24 spin-polarized electrons on Haldane's sphere at 2l = 31 with V₁ and V₃ repulsion

N = 24 spin-polarized electrons share the 32 orbitals of one Landau level on a sphere, a finite shell with l = 31/2. That is one flux quantum above the value 2l = (5/4) N of the conjugate Laughlin ν = 4/5 state. With n_m the number of pairs of angular momentum 2l − m (m odd), and Haldane's pseudopotentials V_m as coefficients,
H = n₁ + 0.5 n₃.
Bound the ground-state energy E.

Bounds are rounded outwards (lower ones down, upper ones up), and the certificate's constant down. Gaps come from the printed numbers.

The 16 numbers n_m ≥ 0 sum to 276. Spread evenly over the pair states they give 49.80, the mean energy of all 1.1×10⁷ states. The occupations 11100011111111111100001111111110 of the L_z orbitals give E ≤ 46.77. An unrestricted determinant (0.3 s) gives E ≤ 46.02. The best vector in 178,870 occupation states (78 s) gives E ≤ 45.29. Gaps to the best upper bound are given as shares of the 4.51 gained below that mean.

Minimizing ⟨H⟩ over mean n_m, under conditions that every state obeys, bounds E from below. The rank-k density multipole has the square G_k = 24 + 2 Σ R_k(m) n_m ≥ 0, where the 6j symbol in R_k(m) = 32(−1)^m{31/2 31/2 31−m; 31/2 31/2 k} makes it a polynomial in x = (31 − m)(32 − m)/511.5 − 1: R₁ = x, R₂ = (1023 x² + 2 x − 341)/680. The eight holes form h_m = n_m − (1/2) w_m ≥ 0 pairs in a channel of w_m states, so n₁ ≥ 61/2, n₃ ≥ 57/2, n₅ ≥ 53/2 and so on.
The G_k with k ≤ 2 leave the bound at the trivial 0.
With G₁, …, G₃ alone, the minimum 24.56 has n₁ ≈ 24.56, n₅ ≈ 126.02, n₁₇ ≈ 77.13 and n₁₉ ≈ 48.29, where R₃ ≈ 0.155, −0.435, 0.376, 0.207 and G₁ = G₂ = G₃ = 0. Dually, with rounded multipliers, every V_m ≥ 0.1587 + 0.5561 R₁ + 0.6330 R₂ + 0.4168 R₃, and Σ R_k n_m ≥ −12, so E ≥ 276·0.1587 − 12·1.6059 ≥ 24.53.
With G₁, …, G₄ alone, the minimum 32.46 has n₁ ≈ 32.46, n₅ ≈ 102.57, n₁₃ ≈ 15.22, n₁₅ ≈ 101.60 and n₃₁ ≈ 24.14, where R₄ ≈ −0.155, −0.076, 0.024, −0.233, 1.000 and G₁ = G₂ = G₃ = G₄ = 0. Dually, again with rounded multipliers, every V_m ≥ 0.1965 + 0.5417 R₁ + 0.6239 R₂ + 0.4648 R₃ + 0.1859 R₄, so E ≥ 276·0.1965 − 12·1.8163 ≥ 32.43.
With G₁, …, G₅ alone, the minimum 33.40 has n₁ ≈ 33.40, n₅ ≈ 98.37, n₁₃ ≈ 60.99, n₁₅ ≈ 44.97, n₂₃ ≈ 7.22 and n₂₅ ≈ 31.05, where R₅ ≈ −0.365, 0.296, −0.342, −0.169, 0.261, −0.076 and G₁ = G₂ = G₃ = G₄ = G₅ = 0.
With G₁, …, G₈ alone, the minimum 35.15 has n₁ ≈ 35.15, n₅ ≈ 88.70, n₁₁ ≈ 60.78, n₁₃ ≈ 14.47, n₁₉ ≈ 46.56, n₂₁ ≈ 21.21 and n₃₁ ≈ 9.12, where R₈ ≈ −0.374, −0.278, 0.059, −0.265, 0.324, 0.084, 1.000 and G₁ = G₂ = G₃ = G₄ = G₇ = G₈ = 0.
Each row gives the bound, and the multipole that its minimum violates most, both from unrounded n_m.
conditions | E ≥ | gap | worst multipole | time
G_k, k ≤ 2 | 0.00 | 1004% | G₃ = −251 | <1 ms
G_k, k ≤ 3 | 24.56 | 460% | G₄ = −105 | 1 ms
G_k, k ≤ 4 | 32.46 | 284% | G₁₇ = −103 | 1 ms
G_k, k ≤ 5 | 33.40 | 264% | G₈ = −134 | 2 ms
G_k, k ≤ 6 | 33.40 | 264% | G₈ = −134 | 2 ms
G_k, k ≤ 8 | 35.15 | 225% | G₉ = −123 | 3 ms
G_k, k ≤ 10 | 40.96 | 96% | G₁₄ = −39 | 5 ms
G_k, k ≤ 12 | 41.35 | 87% | G₁₄ = −45 | 7 ms
G_k, k ≤ 16 | 41.79 | 78% | G₁₇ = −8.1 | 10 ms
G_k, k ≤ 20 | 42.03 | 72% | G₂₁ = −24 | 20 ms
G_k, k ≤ 28 | 42.13 | 70% | G₂₉ = −2.0 | 30 ms
G_k, k ≤ 31 | 42.15 | 70% | all ≥ 0 | 40 ms
all G_k, holes | 44.75 | 12% | all ≥ 0 | 70 ms

A rounded certificate for the full linear program subtracts
h₁ + 0.5 h₃
from H, leaving the constant 44.75000 and pair energies ≥ 0.00000. So E ≥ 0 + 44.75000 ≥ 44.75. The best trial state's excess of 0.54 over that sits, by unrounded values, in h₃ (100%).

For cubic O, O†O + OO† has no three-body part, so it constrains the n_m too. Its positivity for O = a†a†a† (T1: 42 blocks up to 5×5, 60 ms) leaves the bound as it is. Adding O = a†a†a (T2: 46 blocks up to 16×16, 0.2 s) leaves the bound as it is. In all, 44.75 ≤ E ≤ 45.29.

The mean n_m for m ≤ 19 at each optimum, and the structure factor from all the unrounded n_m (uncertified):
m | x | spread evenly | linear program | best trial
1 | 0.82 | 33.94 | 30.50 | 30.50
3 | 0.59 | 31.72 | 28.50 | 29.57
5 | 0.37 | 29.49 | 39.31 | 33.20
7 | 0.17 | 27.27 | 24.50 | 29.07
9 | −0.01 | 25.04 | 22.86 | 25.18
11 | −0.18 | 22.81 | 23.11 | 22.20
13 | −0.33 | 20.59 | 19.17 | 19.81
15 | −0.47 | 18.36 | 17.46 | 17.96
17 | −0.59 | 16.14 | 22.15 | 16.31
19 | −0.70 | 13.91 | 12.50 | 14.58
G_k/24 for k = 1, …, 12, linear program: 0.02, 0.12, 0, 0.26, 0.44, 0.95, 0, 0.28, 0, 0.31, 0.63, 0.76.
Best trial: 0.003, 0.03, 0.09, 0.31, 0.65, 0.35, 0.28, 0.25, 0.28, 0.37, 0.39, 0.38.

Adding ⟨H⟩ ≤ 45.29 and extremizing each quantity proves that every ground state has 30.50 ≤ ⟨n₁⟩ ≤ 31.04, 28.50 ≤ ⟨n₃⟩ ≤ 29.58, 3.72 ≤ ⟨G₅⟩ ≤ 22.05 and G₁ ≤ 2.99. As L(L + 1) = 255.75 G₁, its angular momentum is L ≤ 27, out of a possible 96.